Slowest relaxation of a stirred mixture of 3 species

N particles react by
2A ⇌ 2B, k = 2 forward, 2 back
A + B ⇌ 2B, k = 2 forward, 2 back
A + B ⇌ 2C, k = 2 forward, 8 back
A + C ⇌ 2B, k = 4 forward, 2 back
A + C ⇌ 2C, k = 1 forward, 2 back
2B ⇌ B + C, k = 2 forward, 4 back
at rates k·nn′/N, or k·n(n − 1)/N for like reactants. Bound the master equation's least nonzero decay rate Δ, over all compositions, as N → ∞.

All bounds are rounded outwards (lower ones down, upper ones up). The percentage width comes from the printed bounds.

Write dp/dt = −Hp/N. Detailed balance holds at A:B:C = 2:2:1, so H is similar to a sum of positive terms hᵢⱼ, one for each pair of particles. Two particles: H = [[4,0,0,−4,0,0], [0,4,0,−4,0,−16], [0,0,5,−4,0,−4], [−4,−2,−4,16,−4,0], [0,0,0,−4,4,0], [0,−2,−1,0,0,20]] on AA,AB,AC,BB,BC,CC. So a pair term has norm at most 22.477.

Upper bounds. The fractions obey a′ = −4a² − 4ab − 5ac + 8b² + 10c², b′ = 4a² + 8ac − 12b² + 4bc + 8c², c′ = 4ab − 3ac + 4b² − 4bc − 18c². Near an equilibrium, linear observables are eigenfunctions up to an error of order 1/√N, so each nonzero eigenvalue x of the linearized dynamics is at least Δ. Its matrix is minus the Jacobian. For example, by composition A:B:C,
2:2:1 has [[29,−24,−10], [−24,44,−40], [−5,−20,50]]/5, x(5x² − 123x + 700) = 0, so Δ ≤ 8.940.

Lower bounds. H² sums products of pair terms that coincide (≥ 0), share one particle (T) or are disjoint (R ≥ 0). If T + tR ≥ κH for n particles and some fixed t, averaging over the n-subsets of N particles gives T + tR(n − 3)/(N − 3) ≥ κH(N − 2)/(n − 2). For large N the left side is at most H², so Δ ≥ κ/(n − 2). For n = 3, κ is the least generalized eigenvalue away from the zero mode. On the class of connected states on which H acts:
AAA,AAB,AAC,ABB,ABC,ACC,BBB,BBC,BCC,CCC: H = [[12,0,0,−4,0,0,0,0,0,0], [0,12,0,−4,0,−16,−12,0,0,0], [0,0,14,−4,0,−4,0,−4,0,0], [−12,−4,−8,24,−4,0,−12,0,−16,0], [0,0,0,−4,13,0,−12,−4,−4,−48], [0,−4,−2,0,0,30,0,−4,0,−12], [0,−4,0,−4,−4,0,48,−8,0,0], [0,0,−4,0,−2,−8,−12,24,−8,0], [0,0,0,−4,−1,0,0,−4,28,0], [0,0,0,0,−2,−2,0,0,0,60]], T = [[96,0,0,−64,0,0,48,0,64,0], [0,128,0,−32,32,−288,−432,128,64,192], [0,0,130,−68,0,−76,96,−56,64,48], [−192,−32,−136,376,−36,48,−528,176,−432,192], [0,32,0,−36,208,64,−384,12,0,−2352], [0,−72,−38,12,16,502,96,−124,0,−780], [48,−144,64,−176,−128,128,1608,−400,96,192], [0,64,−56,88,6,−248,−600,384,−248,48], [48,16,32,−108,0,0,72,−124,384,48], [0,8,4,8,−98,−130,24,4,8,2412]], κ = 3.217
So Δ ≥ 3.21.

Lower bounds on Δ as n grows. Knabe's version uses only the n-particle gap ε and the pair term's norm, and the other columns are κ/(n − 2):
n | largest matrix | gap ε of H ≥ | Knabe (ε − 22.477)/(n − 2) | t = 0 | t = 1 | t = 100 | seconds
3 | 10 | 9.556 | none | 3.21 | 3.21 | 3.21 | 0.02
4 | 15 | 18.86 | none | 4.02 | 4.83 | 8.75 | 0.03
5 | 21 | 28.6 | 2.041 | 4.43 | 5.75 | 8.856 | 0.03
7 | 36 | 47.74 | 5.0526 | 4.88 | 6.79 | 8.900 | 0.03
10 | 66 | 75.25 | 6.59 | 5.18 | 7.53 | 8.918 | 0.04
15 | 136 | 120.3 | 7.52 | 5.39 | 8.05 | 8.927 | 0.09
25 | 351 | 209.9 | 8.14 | 5.53 | 8.43 | 8.9331 | 0.6

So 8.9331 ≤ Δ ≤ 8.940, a width of 0.077% of the upper bound. A worst state (uncertified) at n = 25, t = 100 has mean composition 40:39:21%, against 40:40:20% for the best equilibrium above.